Conserved strings in a cluster–Ising model on a triangle with a tail

Each site has a spin ½ with Pauli matrices X, Y, Z, and a string is a product of these. Find the lowest eigenvalue E₀, and the next, of
  (a) H = −3X₁Z₂Z₃ − 3Z₁X₂Z₃ − 3Z₁Z₂X₃Z₄ − 3Z₃X₄ − 2Y₁Y₂ − 2Y₁Y₃ − 2Y₂Y₃ − 2Y₃Y₄
  (b) H = −2X₁Z₂Z₃ − 2Z₁X₂Z₃ − Z₁Z₂X₃Z₄ − 2Z₃X₄ + 2Y₁Y₂ + 4Y₁Y₃ + 4Y₂Y₃ + 2Y₃Y₄
  (c) H = −2X₁Z₂Z₃ − 2Z₁X₂Z₃ − 3Z₁Z₂X₃Z₄ − 2Z₃X₄ − 2Y₁Y₂ − 2Y₁Y₃ − 2Y₂Y₃ − 2Y₃Y₄
  (d) H = −X₁Z₂Z₃ − Z₁X₂Z₃ − Z₁Z₂X₃Z₄ − 3Z₃X₄ + Y₁Y₂ + 4Y₁Y₃ + 4Y₂Y₃ + Y₃Y₄

Lower bounds are rounded down. Percentages come from the rounded numbers as printed.

(a) A sum Σ aP of mutually anticommuting strings squares to Σ a², so it is at least −√(Σ a²). Splitting the terms into such groups,
  −3X₁Z₂Z₃ − 2Y₃Y₄ ≥ −√(9 + 4) = −√13
  −2Y₂Y₃ − 3Z₃X₄ ≥ −√(4 + 9) = −√13
  −2Y₁Y₂ − 3Z₁X₂Z₃ − 2Y₁Y₃ − 3Z₁Z₂X₃Z₄ ≥ −10 (term by term)
and E₀ ≥ −10 − 2√13 ≥ −17.2112.

The independent strings q₁ = Y₁Y₂ and q₂ = Z₁Z₂X₃Z₄ commute with each other and with every term, so each can be set to ±1. Since Z₁X₂Z₃ = q₁·X₁Z₂Z₃, Y₂Y₃ = q₁·Y₁Y₃, Z₁Z₂X₃Z₄ = q₂, Y₁Y₂ = q₁,
  H = −3q₂ − 2q₁ + (−3 − 3q₁)X₁Z₂Z₃ − 2Y₃Y₄ − 3Z₃X₄ + (−2 − 2q₁)Y₁Y₃.
Here X₁Z₂Z₃ and Y₃Y₄ anticommute, and Z₃X₄ and Y₁Y₃ anticommute, while the two groups commute. In a sector both groups and their product are traceless, so each gives a square root with either sign.

Each row is a sector. Its lowest level is the constant, if any, minus the length of each vector of coefficients.
q₁ q₂ | constant | coefficients of X₁Z₂Z₃, Y₃Y₄ | coefficients of Z₃X₄, Y₁Y₃ | lowest level
+ + | −5 | (−6, −2) | (−3, −4) | −10 − 2√10 ≈ −16.325
+ − | 1 | (−6, −2) | (−3, −4) | −4 − 2√10 ≈ −10.325
− + | −1 | (0, −2) | (−3, 0) | −6
− − | 5 | (0, −2) | (−3, 0) | 0

Each choice of the q's and of the roots' signs holds one state. So E₀ = −10 − 2√10 ≈ −16.3246, with one state. The next level is −4 − 2√10, and the gap is 6. The first bound was 5.4% too low.

(b) Grouping the terms,
  −2X₁Z₂Z₃ + 2Y₃Y₄ ≥ −√(4 + 4) = −2√2
  4Y₂Y₃ − 2Z₃X₄ ≥ −√(16 + 4) = −2√5
  2Y₁Y₂ − 2Z₁X₂Z₃ + 4Y₁Y₃ − Z₁Z₂X₃Z₄ ≥ −9 (term by term)
and E₀ ≥ −9 − 2√2 − 2√5 ≥ −16.3006.

As before,
  H = −q₂ + 2q₁ + (−2 − 2q₁)X₁Z₂Z₃ + 2Y₃Y₄ − 2Z₃X₄ + (4 + 4q₁)Y₁Y₃.

q₁ q₂ | constant | coefficients of X₁Z₂Z₃, Y₃Y₄ | coefficients of Z₃X₄, Y₁Y₃ | lowest level
+ + | 1 | (−4, 2) | (−2, 8) | 1 − 2√5 − 2√17 ≈ −11.718
+ − | 3 | (−4, 2) | (−2, 8) | 3 − 2√5 − 2√17 ≈ −9.718
− + | −3 | (0, 2) | (−2, 0) | −7
− − | −1 | (0, 2) | (−2, 0) | −5

Each choice of the q's and of the roots' signs holds one state. So E₀ = 1 − 2√5 − 2√17 ≈ −11.7183, with one state. The next level is 3 − 2√5 − 2√17, and the gap is 2. The first bound was 39% too low.

(c) Grouping the terms,
  −2X₁Z₂Z₃ − 2Y₃Y₄ ≥ −√(4 + 4) = −2√2
  −2Y₂Y₃ − 2Z₃X₄ ≥ −√(4 + 4) = −2√2
  −2Y₁Y₂ − 2Z₁X₂Z₃ − 2Y₁Y₃ − 3Z₁Z₂X₃Z₄ ≥ −9 (term by term)
and E₀ ≥ −9 − 4√2 ≥ −14.6569.

As before,
  H = −3q₂ − 2q₁ + (−2 − 2q₁)X₁Z₂Z₃ − 2Y₃Y₄ − 2Z₃X₄ + (−2 − 2q₁)Y₁Y₃.

q₁ q₂ | constant | coefficients of X₁Z₂Z₃, Y₃Y₄ | coefficients of Z₃X₄, Y₁Y₃ | lowest level
+ + | −5 | (−4, −2) | (−2, −4) | −5 − 4√5 ≈ −13.944
+ − | 1 | (−4, −2) | (−2, −4) | 1 − 4√5 ≈ −7.944
− + | −1 | (0, −2) | (−2, 0) | −5
− − | 5 | (0, −2) | (−2, 0) | 1

Each choice of the q's and of the roots' signs holds one state. So E₀ = −5 − 4√5 ≈ −13.9443, with one state. The next level is 1 − 4√5, and the gap is 6. The first bound was 5.1% too low.

(d) Grouping the terms,
  −X₁Z₂Z₃ + Y₃Y₄ ≥ −√(1 + 1) = −√2
  4Y₂Y₃ − 3Z₃X₄ ≥ −√(16 + 9) = −5
  Y₁Y₂ − Z₁X₂Z₃ + 4Y₁Y₃ − Z₁Z₂X₃Z₄ ≥ −7 (term by term)
and E₀ ≥ −12 − √2 ≥ −13.4143.

As before,
  H = −q₂ + q₁ + (−1 − q₁)X₁Z₂Z₃ + Y₃Y₄ − 3Z₃X₄ + (4 + 4q₁)Y₁Y₃.

q₁ q₂ | constant | coefficients of X₁Z₂Z₃, Y₃Y₄ | coefficients of Z₃X₄, Y₁Y₃ | lowest level
+ + | 0 | (−2, 1) | (−3, 8) | −√5 − √73 ≈ −10.780
+ − | 2 | (−2, 1) | (−3, 8) | 2 − √5 − √73 ≈ −8.780
− + | −2 | (0, 1) | (−3, 0) | −6
− − | 0 | (0, 1) | (−3, 0) | −4

Each choice of the q's and of the roots' signs holds one state. So E₀ = −√5 − √73 ≈ −10.7801, with one state. The next level is 2 − √5 − √73, and the gap is 2. The first bound was 24% too low.